Ground state of 4 logarithmic charges on the interval (−1, 1) beside 3 fixed charges

4 classical unit charges move on the interval (−1, 1), with the pair energy −ln|x − x′|. Each also has the energy U(x) = −(1/2) ln|x + 1| − (1/2) ln|x| − 5 ln|x − 1|, from a charge 1/2 fixed at −1, a charge 1/2 fixed at 0 and a charge 5 fixed at 1. Find the lowest energy E₀, and how many charges lie on each side of 0.

Bounds, including the cost of any other n, are rounded outwards (lower ones down, upper ones up). Gaps come from the printed bounds.

With the order fixed, and the number n of charges left of 0, every term is convex, so the energy lies above its tangent plane and a stationary point is that sector's minimum. Following Stieltjes, let y = Π(x − x_i). The force on x_i from the other mobile charges is y″/(2y′), and must equal U′ = −(1/2)/(x + 1) − (1/2)/x − 5/(x − 1). So (x³ − x)y″ + (12x² + 9x − 1)y′ vanishes at all 4 zeros of y, and is a multiple of y. The leading power fixes the factor as 60x + λ, with λ still free.

Moving 60xy to the left leaves a tridiagonal eigenvalue problem for λ:
1 ↦ −60x
x ↦ −48x² + 9x − 1
x² ↦ −34x³ + 18x² − 4x
x³ ↦ −18x⁴ + 27x³ − 9x²
x⁴ ↦ 36x⁴ − 16x³
The leading minors of λ minus this matrix, by the three-term recursion, are
λ
λ² − 9λ − 60
λ³ − 27λ² − 90λ + 1080
λ⁴ − 54λ³ + 333λ² + 6264λ − 10800
λ⁵ − 90λ⁴ + 1989λ³ + 2052λ² − 210384λ + 77760

The last has 5 real roots. Each gives a y with a different n, as isolating its zeros in interval arithmetic shows, so every sector is covered. Σx and E use the unrounded zeros.
λ | Σx | zeros | n | E, at least
−9.07 | −2.504 | −0.962, −0.803, −0.536, −0.203 | 4 | 0.694651
0.371 | −1.979 | −0.956, −0.772, −0.455, 0.204 | 3 | 0.7284
13.667 | −1.241 | −0.945, −0.706, 0.076, 0.334 | 2 | 3.0771
31.617 | −0.243 | −0.915, 0.04, 0.195, 0.437 | 1 | 8.5872
53.415 | 0.967 | 0.025, 0.127, 0.297, 0.519 | 0 | 18.1305
Each sector attains its E, so 0.694651 ≤ E₀ ≤ 0.694652, with n = 4. Any other n costs at least 0.033 more. For n = 4, y ≈ x⁴ + 2.504x³ + 2.186x² + 0.7632x + 0.08415.

Cluster bounds, for comparison. Averaging over all subsets of m charges, E is 12/(m(m − 1)) times the mean energy of a subset in the weaker field tU, with t = (m − 1)/3. The same equation gives a subset's minimum. The last column is the gap per pair, relative to the unit coupling.
m | t | best positions | minimum | factor | lower bound | gap
2 | 1/3 | −0.936, −0.305 | −0.35655 | 6 | −2.140 | 47%
3 | 2/3 | −0.953, −0.682, −0.238 | −0.10931 | 2 | −0.219 | 15%